A donor in a prolate valley and a magnetic field

The masses along x, y and z are 1, 1 and 2. In effective atomic units H = ½(p_x + A_x)² + ½(p_y + A_y)² + 0.25p_z² − 1/r, with A = 0.025(−y, x, 0) for a field B = 0.05. Enclose E, the lowest level with L_z = m = −1 and odd parity under z → −z, in the 3D continuum.

Bounds are rounded outwards (lower ones down, upper ones up), and each ε up to which W ≥ 0 is proved is rounded down. Gaps and percentages come from the printed numbers.

Without the attraction the spectrum starts at E₀ = 0.025, the lowest Landau level.

Lowering every inverse mass to 0.5 and dropping the harmonic term leaves a Coulomb level with n = 3, so E ≥ −1/(2·0.5·3²) − 0.025 ≥ −0.1362. The kinetic energy contains 0.25(p_x² + p_y² + p_z²) and 0.25(p_x² + p_y²). Each can take part of the charge, as a Coulomb problem in 3 and 2 dimensions with n ≥ 3 and 3/2. Shares in the ratio 4.5 : 1.125 give E ≥ −1/11.25 − 0.025 ≥ −0.1139. From above, the trial function r² e^(−λr) with nℓ = 3d has ⟨H⟩ = (11/28)λ² − (1/3)λ − 0.025 + 0.0025/λ², and λ = 0.48 gives E ≤ −0.0836.

To prove E ≥ ε, show that H − ε has no negative eigenvalue. For a share t of the kinetic energy, write H − ε = [t(p² + λ²)/2 − 1/r] + W. The bracket is diagonal in the Sturmians, which are Coulomb functions with the common exponent λ and ⟨1/r⟩ = 1. Its entries are tλn − 1, with n = radial nodes + ℓ + 1, so only the first few are negative. W is a sum of squares ‖Xψ‖². Projecting each Xψ on a few Sturmians can only lower it, and leaves a finite matrix (Bazley–Fox).

Take t = 0.5, λ = 0.59 and ε = −0.0871, so that W = 0.25|p_x − ip_y − 0.025i(x − iy)|² + 0.00015625(x² + y²) + 0.000075 in this sector, where |X|² means X†X. Drop the last term, which is positive. Let c₁ to c₈ be ψ's coefficients on (nℓ) = 3d, 4d, 5d, 5g, 6d, 6g, 7d, 7g. The bracket is nonnegative on all others, and on these it gives
  −0.115c₁² + 0.18c₂² + 0.475c₃² + 0.475c₄² + 0.77c₅² + 0.77c₆² + 1.065c₇² + 1.065c₈².
Projected on n ≤ 5, the term in |p_x − ip_y − 0.025i(x − iy)|² adds
  0.1370(c₁ + 0.8018c₂ − 0.2031c₃ + 0.8634c₄ − 0.3337c₅ + 0.3751c₆ + 0.04134c₇ − 0.05110c₈)²
  + 0.05945(c₂ + 1.191c₃ − 0.5060c₄ − 1.258c₅ + 1.494c₆ + 0.1342c₇ − 0.1658c₈)².
The term in x² + y² adds
  0.01826(c₁ − (√6/2)c₂ + (√21/7)c₃ − (5√14/28)c₄ − (√14/28)c₅ + (√35/28)c₆)²
  + 0.02739(c₂ − (3√14/7)c₃ + (5√21/63)c₄ + (3√21/14)c₅ − 0.7476c₆ − (√21/21)c₇ + 0.2697c₈)²
  + 0.01187(c₃ − (31√6/52)c₅ + (3√6/13)c₇)²
  + 0.01374(c₄ − (7√10/26)c₆ + (2√55/65)c₈)²
  + 0.002765(c₅ − (2/3)c₇)²
  + 0.008851(c₆ − (√22/11)c₈)².
The sum has the diagonal 0.0403, 0.382, 0.655, 0.618, 0.934, 0.957, 1.07, 1.07. Eliminating c₈ down to c₁ gives the pivots 1.07, 1.07, 0.956, 0.910, 0.617, 0.610, 0.352, 0.0053. With no negative pivots, E ≥ −0.0871.

Now every square is projected on n ≤ N + 1. The upper bound is Rayleigh–Ritz's on n ≤ N, with its own λ, and both are checked in interval arithmetic.
N | functions | λ | t | lower | upper | gap/binding | seconds, given λ
3 | 1 | 0.7 | 0.38 | −0.0874 | −0.0834 | 0.036 | 0.05
4 | 2 | 0.6 | 0.48 | −0.08624 | −0.0838 | 0.022 | 0.05
5 | 4 | 0.8 | 0.29 | −0.085531 | −0.085392 | 0.0013 | 0.05
7 | 9 | 0.8 | 0.29 | −0.0854635 | −0.0854511 | 1.1e-4 | 0.05
9 | 16 | 1 | 0.2 | −0.08545400 | −0.08545320 | 7.2e-6 | 0.07
12 | 30 | 1.2 | 0.14 | −0.085453527 | −0.085453484 | 3.9e-7 | 0.07
The binding energy obeys 0.110453484 ≤ E₀ − E ≤ 0.110453527, and relative gaps use its lower end. The earlier lower bounds fall short of the best upper one by 46% (heaviest mass), 26% (split charge) and 1.5% (the worked projection).

At N = 7 and ε = −0.0854635, W = 0.355|p_x − ip_y − 0.025i(x − iy)|² + 0.000090625(x² + y²) + 0.105p_z² + 0.0031635. Without the term in |p_x − ip_y − 0.025i(x − iy)|², the bound is −0.139; without x² + y², the bound is −0.0888; without p_z², the bound is −0.103.

At N = 7 and λ = 0.8, a small t leaves more Sturmians with tλn < 1, and a large t makes W ≥ 0 fail sooner:
t | 1/(tλ) | W ≥ 0 is proved up to ε = | lower
0.03 | 41.7 | 0.0139 | none found
0.07 | 17.9 | −0.0009 | none found
0.2 | 6.25 | −0.0490 | −0.085471
0.29 | 4.31 | −0.0823 | −0.0854635
0.39 | 3.21 | −0.1193 | −0.1194

The best Ritz function's moments (uncertified), with the first trial's in brackets, are ⟨1/r⟩ ≈ 0.164 (0.160), ⟨x² + y²⟩ ≈ 34.9 (34.7), ⟨z²⟩ ≈ 19.8 (26.0), ⟨p_x² + p_y²⟩ ≈ 0.124 (0.132) and ⟨p_z²⟩ ≈ 0.125 (0.0987). The weights of ℓ = 2, 4 and 6 are 0.98396, 0.01580 and 2.4e-4.

Other levels, bounded the same way:
sector | level | lower | upper | level − E ≥ | ≤
m = 0, even in z | 1 | −0.62026 | −0.62023 | −0.53481 | −0.53477
m = 0, odd in z | 1 | −0.18339 | −0.18338 | −0.09794 | −0.09792
m = −1, even in z | 1 | −0.16073 | −0.16071 | −0.07528 | −0.07525

The sector's lowest level of H + gp_z² is concave in g, and its slope is the mean ⟨p_z²⟩. So the chords between lower bounds at ±g and E ≤ −0.085453484 enclose that mean.
g | lower at g | lower at −g | mean ≥ | ≤
0.07 | −0.077773681 | −0.095735924 | 0.109 | 0.147
0.007 | −0.084591500 | −0.086340618 | 0.1231 | 0.1268
0.0008 | −0.085353767 | −0.085553615 | 0.12464 | 0.12517